A lower bound worked in full for MgBH, (4e, 4o)

The model geometry is Cs, with these bond lengths in Å: Mg–B 2.40; B–H 1.24. Angle: H–B–Mg 108°. H is the Coulomb Hamiltonian of 4 electrons in the 4 natural orbitals of a ¹A′ CASSCF/cc-pVDZ solution, with 7 inner orbitals (6 a′, 1 a″) kept full.

Orbitals (Cs labels; main atomic weights):
1 (a′): σ(B–H); H 1s 50%, B 2p 30%
2 (a′): on B; B 2s 63%, B 2p 31%
3 (a″): B 2pπ
4 (a′): σ*(B–H); H 1s 49%, B 2p 35%

With E_pq = Σ_σ a†_pσ a_qσ, and leaving out the constant energy of the nuclei and inner orbitals, H = Σ h_pq E_pq + ½ Σ (pq|rs)(E_pq E_rs − δ_qr E_ps). The integrals below, rounded to whole millihartrees (mEh), define this finite model, whose lower bounds say nothing about the continuum. Those not related to them by permutation symmetry are zero.
h₁₁ = −1853, h₂₂ = −1485, h₃₃ = −1385, h₄₄ = −1112, h₁₂ = −88, h₁₄ = 96, h₂₄ = 36
(11|11) = 628, (22|22) = 473, (33|33) = 503, (44|44) = 630, (11|22) = 323, (11|33) = 372, (11|44) = 602, (22|33) = 456, (22|44) = 358, (33|44) = 396
(12|12) = 9, (13|13) = 18, (14|14) = 143, (23|23) = 90, (24|24) = 31, (34|34) = 16
(11|12) = −9, (11|14) = 35, (11|24) = −56, (12|14) = −28, (12|22) = 10, (12|24) = −1, (12|33) = 20, (12|44) = −12, (13|23) = 23, (13|34) = −14, (14|22) = −66, (14|24) = −24, (14|33) = −81, (14|44) = 48, (22|24) = 44, (23|34) = −8, (24|33) = 18, (24|44) = −47

Enclose its lowest singlet energy E by a trial state and a certificate short enough to check.

Energy bounds are rounded outwards (lower ones down, upper ones up), and floors on eigenvalues and the certificate's constant are rounded down. Gaps come from the printed energies.

The determinant Φ with occupations |2200⟩ has E₀ = 2h₁₁ + 2h₂₂ + (11|11) + (22|22) + 4(11|22) − 2(12|12) = −4301. These orthogonal functions have its spin:
E₃₂²Φ/2, with coupling to Φ (23|23) = 90, lies −2h₂₂ + 2h₃₃ − (22|22) + (33|33) − 4(11|22) + 4(11|33) + 2(12|12) − 2(13|13) = 408 above it
E₄₁²Φ/2, with coupling to Φ (14|14) = 143, lies −2h₁₁ + 2h₄₄ − (11|11) + (44|44) − 4(11|22) + 4(22|44) + 2(12|12) − 2(24|24) = 1580 above it
E₄₁E₄₂Φ, with squared norm 2 and coupling to Φ 2(14|24) = −48
E₃₁²E₄₂²Φ/4, with coupling to Φ 0
E₄₂²Φ/2, with coupling to Φ (24|24) = 31
On Φ and these, H − E₀ has the lower triangle [0; 90, 408; 143, 0, 1580; −48, 0, 156, 2894; 0, 143, 90, −46, 1992; 31, 16, 9, 194, 18, 1751]. The coefficients 1, −0.21, −0.09, 0.02, 0.02, −0.02 give E ≤ −4301 − 35.3808/1.0538 ≤ −4334.57. Full CI, which is numerically exact, gives E ≤ −4334.946, so the correlation energy E₀ − E is 33.946 mEh.

On 4 electrons, H is a sum over pairs of K = (h + h′)/3 + v, where h and h′ act on the pair's two electrons and v is their repulsion. A singlet has on average 3 singlet and 3 triplet pairs. Each costs at least K's lowest eigenvalue for its spin (the D condition). The normalized pair 11 has 2×(−1853)/3 + 628 = −607.3, and 12 has (−1853 − 1485)/3 + 323 ± 9. Here are K's blocks, as rounded lower triangles, each with a floor on its eigenvalues that was proved by exact elimination.
Singlet 11, 12, 14, 22, 24, 33, 44: [−607.3; −54.2, −780.7; 94.8, −72.0, −243.3; 9.0, −27.3, −1.4, −517.0; −39.6, −35.0, −65.3, 79.2, −476.7; 18.0, 32.5, −19.8, 90.0, −11.3, −420.3; 143.0, −33.9, 113.1, 31.0, −49.5, 16.0, −111.3] ≥ −811.6
Singlet 13, 23, 34: [−689.3; 13.7, −410.7; −63.0, 22.0, −420.3] ≥ −704.5
Triplet 12, 14, 24: [−798.7; −16.0, −529.3; 33.0, −17.3, −538.7] ≥ −803.6
Triplet 13, 23, 34: [−725.3; −32.3, −590.7; 35.0, −38.0, −452.3] ≥ −735.2
So E ≥ −3×811.6 − 3×803.6 = −4845.6, a gap of 1504% of the correlation energy.

Holes give the Q condition. The full shell has the Fock elements F₁₁ = −1853 + 628 + 2×323 − 9 + 2×372 − 18 + 2×602 − 143 = 1199, F₂₂ = −1485 + 473 + 2×323 − 9 + 2×456 − 90 + 2×358 − 31 = 1132, F₃₃ = −1385 + 503 + 2×372 − 18 + 2×456 − 90 + 2×396 − 16 = 1442, F₄₄ = −1112 + 630 + 2×602 − 143 + 2×358 − 31 + 2×396 − 16 = 2040, F₁₂ = −70, F₁₄ = −100 and F₂₄ = −7, and the energy tr(h + F) = −22. Its 4 holes have −F for h and the same repulsion, and form 3 singlet and 3 triplet pairs.
Singlet 11, 12, 14, 22, 24, 33, 44: [−171.3; 20.3, −445.0; 96.6, −81.7, −334.7; 9.0, 47.1, −1.4, −281.7; −39.6, −33.7, −12.7, 65.5, −668.3; 18.0, 32.5, −19.8, 90.0, −11.3, −458.3; 143.0, −33.9, 115.0, 31.0, −63.2, 16.0, −730.0] ≥ −811.7
Singlet 13, 23, 34: [−490.3; 66.3, −312.0; −61.7, 12.3, −748.7] ≥ −764.3
Triplet 12, 14, 24: [−463.0; −25.7, −620.7; 31.7, 35.3, −730.3] ≥ −745.8
Triplet 13, 23, 34: [−526.3; 20.3, −492.0; 33.7, −28.3, −780.7] ≥ −788.3
So E ≥ −22 − 3×811.7 − 3×788.3 = −4822.0, a gap of 1435%.

Subtracting squares first does better. Let γ_pq = ⟨E_pq⟩ and Γ_pq,rs = Σ_στ ⟨a†_pσ a†_qτ a_sτ a_rσ⟩ = Γ_qp,sr = Γ_rs,pq in a real state, so that ⟨H⟩ = Σ h_pq γ_pq + ½ Σ (pr|qs) Γ_pq,rs. ‖B‖² is ⟨B†B⟩ summed over any spin components, P†_pq = a†_p↑a†_q↓ + a†_q↑a†_p↓ (one term if p = q), T†_pq creates a normalized triplet pair, and σ_pq = a†_p σ a_q with Pauli's matrices.
s₁ = ‖P†₁₁ − 0.2P†₁₂ − 0.13P†₂₄ + 0.12P†₄₄‖² = 1.1282 − 1.04γ₁₁ − 0.0569γ₂₂ − 0.0313γ₄₄ + 0.4γ₁₂ − 0.052γ₁₄ + 0.0312γ₂₄ + 0.5Γ₁₁,₁₁ + 0.04Γ₁₂,₁₂ + 0.04Γ₁₂,₂₁ + 0.0169Γ₂₄,₂₄ + 0.0169Γ₂₄,₄₂ + 0.0072Γ₄₄,₄₄ − 0.4Γ₁₁,₁₂ − 0.26Γ₁₁,₂₄ + 0.12Γ₁₁,₄₄ + 0.052Γ₁₂,₂₄ + 0.052Γ₁₂,₄₂ − 0.048Γ₁₂,₄₄ − 0.0312Γ₂₄,₄₄
s₂ = ‖P†₁₁ + 0.49P†₁₄ + 0.11P†₄₄‖² = 1.4923 − 1.2401γ₁₁ − 0.2522γ₄₄ − 1.0878γ₁₄ + 0.5Γ₁₁,₁₁ + 0.2401Γ₁₄,₁₄ + 0.2401Γ₁₄,₄₁ + 0.00605Γ₄₄,₄₄ + 0.98Γ₁₁,₁₄ + 0.11Γ₁₁,₄₄ + 0.1078Γ₁₄,₄₄
s₃ = ‖T†₁₄ − 0.52T†₁₂‖² = 3.8112 − 1.9056γ₁₁ − 0.4056γ₂₂ − 1.5γ₄₄ + 1.56γ₂₄ + 0.1352Γ₁₂,₁₂ − 0.1352Γ₁₂,₂₁ + 0.5Γ₁₄,₁₄ − 0.5Γ₁₄,₄₁ − 0.52Γ₁₂,₁₄ + 0.52Γ₁₂,₄₁
s₄ = ‖σ₁₂ + 0.72σ₂₂ + 0.23σ₂₁ + 0.14σ₁₄‖² = 0.1587γ₁₁ + 4.5552γ₂₂ + 0.0588γ₄₄ + 0.9936γ₁₂ + 0.84γ₂₄ − 2.1058Γ₁₂,₁₂ − 1.0529Γ₁₂,₂₁ − 0.0392Γ₁₄,₁₄ − 0.0196Γ₁₄,₄₁ − 1.5552Γ₂₂,₂₂ − 1.38Γ₁₁,₂₂ − 0.1932Γ₁₁,₂₄ − 0.56Γ₁₂,₁₄ − 5.3136Γ₁₂,₂₂ − 0.4032Γ₁₂,₂₄ − 0.28Γ₁₂,₄₁ − 0.2016Γ₁₂,₄₂
s₅ = ‖P†₂₂ + 0.45P†₁₂ + 0.22P†₃₃ − 0.16P†₁₄‖² = 1.5046 − 0.2281γ₁₁ − 1.2025γ₂₂ − 0.0484γ₃₃ − 0.0256γ₄₄ − 0.9γ₁₂ + 0.144γ₂₄ + 0.2025Γ₁₂,₁₂ + 0.2025Γ₁₂,₂₁ + 0.0256Γ₁₄,₁₄ + 0.0256Γ₁₄,₄₁ + 0.5Γ₂₂,₂₂ + 0.0242Γ₃₃,₃₃ − 0.144Γ₁₂,₁₄ + 0.9Γ₁₂,₂₂ + 0.198Γ₁₂,₃₃ − 0.144Γ₁₂,₄₁ − 0.32Γ₁₄,₂₂ − 0.0704Γ₁₄,₃₃ + 0.22Γ₂₂,₃₃
s₆ = ‖P†₂₂ + 0.58P†₁₁ + 0.25P†₃₃‖² = 1.3989 − 0.3364γ₁₁ − γ₂₂ − 0.0625γ₃₃ + 0.1682Γ₁₁,₁₁ + 0.5Γ₂₂,₂₂ + 0.03125Γ₃₃,₃₃ + 0.58Γ₁₁,₂₂ + 0.145Γ₁₁,₃₃ + 0.25Γ₂₂,₃₃
s₇ = ‖σ₂₂ − 0.67σ₂₄‖² = 3γ₂₂ + 1.3467γ₄₄ − 4.02γ₂₄ − 3Γ₂₂,₂₂ − 0.8978Γ₂₄,₂₄ − 0.4489Γ₂₄,₄₂ + 4.02Γ₂₂,₂₄
s₈ = ‖σ₄₄‖² = 3γ₄₄ − 3Γ₄₄,₄₄
s₉ = ‖P†₁₄ − 0.4P†₁₂ + 0.33P†₂₂ + 0.06P†₃₃‖² = 2.4325 − 1.16γ₁₁ − 0.2689γ₂₂ − 0.0036γ₃₃ − γ₄₄ + 0.264γ₁₂ + 0.8γ₂₄ + 0.16Γ₁₂,₁₂ + 0.16Γ₁₂,₂₁ + Γ₁₄,₁₄ + Γ₁₄,₄₁ + 0.05445Γ₂₂,₂₂ + 0.0018Γ₃₃,₃₃ − 0.8Γ₁₂,₁₄ − 0.264Γ₁₂,₂₂ − 0.048Γ₁₂,₃₃ − 0.8Γ₁₂,₄₁ + 0.66Γ₁₄,₂₂ + 0.12Γ₁₄,₃₃ + 0.0198Γ₂₂,₃₃
s₁₀ = ‖E₂₃ + 0.48E₁₃ + 0.22E₃₂ + 0.04E₃₁‖² = 0.0016γ₁₁ + 0.0484γ₂₂ + 1.2304γ₃₃ + 0.0176γ₁₂ + 0.232Γ₁₃,₃₁ + 1.0484Γ₂₃,₃₂ + 0.0384Γ₁₁,₃₃ + 0.2912Γ₁₂,₃₃ + 0.9776Γ₁₃,₃₂ + 0.44Γ₂₂,₃₃

In ⟨H⟩ − 133s₁ − 190.1s₂ − 92.1s₃ − 30s₄ − 180s₅ − 80s₆ − 11.9s₇ − 103.5s₈ − 81s₉ − 47s₁₀, these coefficients change:
constant: −1.1282×133 − 1.4923×190.1 − 3.8112×92.1 − 1.5046×180 − 1.3989×80 − 2.4325×81 ≥ −1364.53
γ₁₁: −1853 + 1.04×133 + 1.2401×190.1 + 1.9056×92.1 − 0.1587×30 + 0.2281×180 + 0.3364×80 + 1.16×81 − 0.0016×47 ≈ −1146.34
γ₂₂: −1485 + 0.0569×133 + 0.4056×92.1 − 4.5552×30 + 1.2025×180 + 80 − 3×11.9 + 0.2689×81 − 0.0484×47 ≈ −1296.48
γ₃₃: −1385 + 0.0484×180 + 0.0625×80 + 0.0036×81 − 1.2304×47 ≈ −1428.83
γ₄₄: −1112 + 0.0313×133 + 0.2522×190.1 + 1.5×92.1 − 0.0588×30 + 0.0256×180 − 1.3467×11.9 − 3×103.5 + 81 ≈ −1164.43
γ₁₂: −176 − 0.4×133 − 0.9936×30 + 0.9×180 − 0.264×81 − 0.0176×47 ≈ −119.22
γ₁₄: 192 + 0.052×133 + 1.0878×190.1 ≈ 405.71
γ₂₄: 72 − 0.0312×133 − 1.56×92.1 − 0.84×30 − 0.144×180 + 4.02×11.9 − 0.8×81 ≈ −143.91
Γ₁₁,₁₁: 314 − 0.5×133 − 0.5×190.1 − 0.1682×80 ≈ 138.99
Γ₁₂,₁₂: 323 − 0.04×133 − 0.1352×92.1 + 2.1058×30 − 0.2025×180 − 0.16×81 ≈ 318.99
Γ₁₂,₂₁: 9 − 0.04×133 + 0.1352×92.1 + 1.0529×30 − 0.2025×180 − 0.16×81 ≈ −1.69
Γ₁₃,₃₁: 18 − 0.232×47 ≈ 7.1
Γ₁₄,₁₄: 602 − 0.2401×190.1 − 0.5×92.1 + 0.0392×30 − 0.0256×180 − 81 ≈ 425.87
Γ₁₄,₄₁: 143 − 0.2401×190.1 + 0.5×92.1 + 0.0196×30 − 0.0256×180 − 81 ≈ 58.39
Γ₂₂,₂₂: 236.5 + 1.5552×30 − 0.5×180 − 0.5×80 + 3×11.9 − 0.05445×81 ≈ 184.45
Γ₂₃,₃₂: 90 − 1.0484×47 ≈ 40.73
Γ₂₄,₂₄: 358 − 0.0169×133 + 0.8978×11.9 ≈ 366.44
Γ₂₄,₄₂: 31 − 0.0169×133 + 0.4489×11.9 ≈ 34.09
Γ₃₃,₃₃: 251.5 − 0.0242×180 − 0.03125×80 − 0.0018×81 ≈ 244.5
Γ₄₄,₄₄: 315 − 0.0072×133 − 0.00605×190.1 + 3×103.5 ≈ 623.39
Γ₁₁,₁₂: −18 + 0.4×133 = 35.2
Γ₁₁,₁₄: 70 − 0.98×190.1 ≈ −116.3
Γ₁₁,₂₂: 9 + 1.38×30 − 0.58×80 = 4
Γ₁₁,₂₄: −56 + 0.26×133 + 0.1932×30 ≈ −15.62
Γ₁₁,₃₃: 18 − 0.145×80 − 0.0384×47 ≈ 4.6
Γ₁₁,₄₄: 143 − 0.12×133 − 0.11×190.1 ≈ 106.13
Γ₁₂,₁₄: −112 + 0.52×92.1 + 0.56×30 + 0.144×180 + 0.8×81 ≈ 43.41
Γ₁₂,₂₂: 20 + 5.3136×30 − 0.9×180 + 0.264×81 ≈ 38.79
Γ₁₂,₂₄: −2 − 0.052×133 + 0.4032×30 = 3.18
Γ₁₂,₃₃: 46 − 0.198×180 + 0.048×81 − 0.2912×47 ≈ 0.56
Γ₁₂,₄₁: −56 − 0.52×92.1 + 0.28×30 + 0.144×180 + 0.8×81 ≈ −4.77
Γ₁₂,₄₂: −132 − 0.052×133 + 0.2016×30 ≈ −132.87
Γ₁₂,₄₄: −48 + 0.048×133 ≈ −41.62
Γ₁₃,₃₂: 46 − 0.9776×47 ≈ 0.05
Γ₁₄,₂₂: −2 + 0.32×180 − 0.66×81 = 2.14
Γ₁₄,₃₃: −28 + 0.0704×180 − 0.12×81 ≈ −25.05
Γ₁₄,₄₄: 96 − 0.1078×190.1 ≈ 75.51
Γ₂₂,₂₄: 88 − 4.02×11.9 ≈ 40.16
Γ₂₂,₃₃: 90 − 0.22×180 − 0.25×80 − 0.0198×81 − 0.44×47 ≈ 8.12
Γ₂₄,₄₄: −94 + 0.0312×133 ≈ −89.85
Sharing each, unrounded, among its equal moments gives new integrals, and a new K.
Singlet 11, 12, 14, 22, 24, 33, 44: [−486.24; −3.21, −496.97; 13.39, −4.66, −285.99; 4.00, −0.67, 1.51, −495.43; −11.05, 2.77, −55.87, −5.52, −419.77; 4.60, 0.40, −17.71, 8.12, −11.31, −463.55; 106.13, −29.43, 149.02, 31.00, −97.45, 16.00, 470.50] ≥ −498.14
Singlet 13, 23, 34: [−479.29; 0.16, −411.71; −27.38, −13.98, −452.42] ≥ −497.00
Triplet 12, 14, 24: [−493.59; 0.11, −402.77; 0.41, −7.87, −487.96] ≥ −493.63
Triplet 13, 23, 34: [−493.48; 0.10, −493.16; −0.62, −2.02, −484.42] ≥ −493.62
So E ≥ −1364.53 − 3×498.14 − 3×493.63 = −4339.84, a gap of 14%, and with the short trial state −4339.84 ≤ E ≤ −4334.57.

What each square buys, with the weights optimized afresh each time:
square | E ≥ with those up to it | E ≥ with all but it
s₁ | −4657 | −4390.8
s₂ | −4581 | −4470.8
s₃ | −4538 | −4421.5
s₄ | −4480.5 | −4482.4
s₅ | −4443.9 | −4424.4
s₆ | −4382.5 | −4410.0
s₇ | −4369.0 | −4363.3
s₈ | −4365.3 | −4350.1
s₉ | −4363.7 | −4364.6
s₁₀ | −4339.5 | −4363.7

A semidefinite program over all squares of aa, a†a† and a†a (DQG) certifies −4335.576 (a gap of 1.9%, in 0.03 s). Adding T1 and T2′, the sums of two squares of cubic operators whose three-electron terms cancel, gives −4334.947 (exact but for rounding).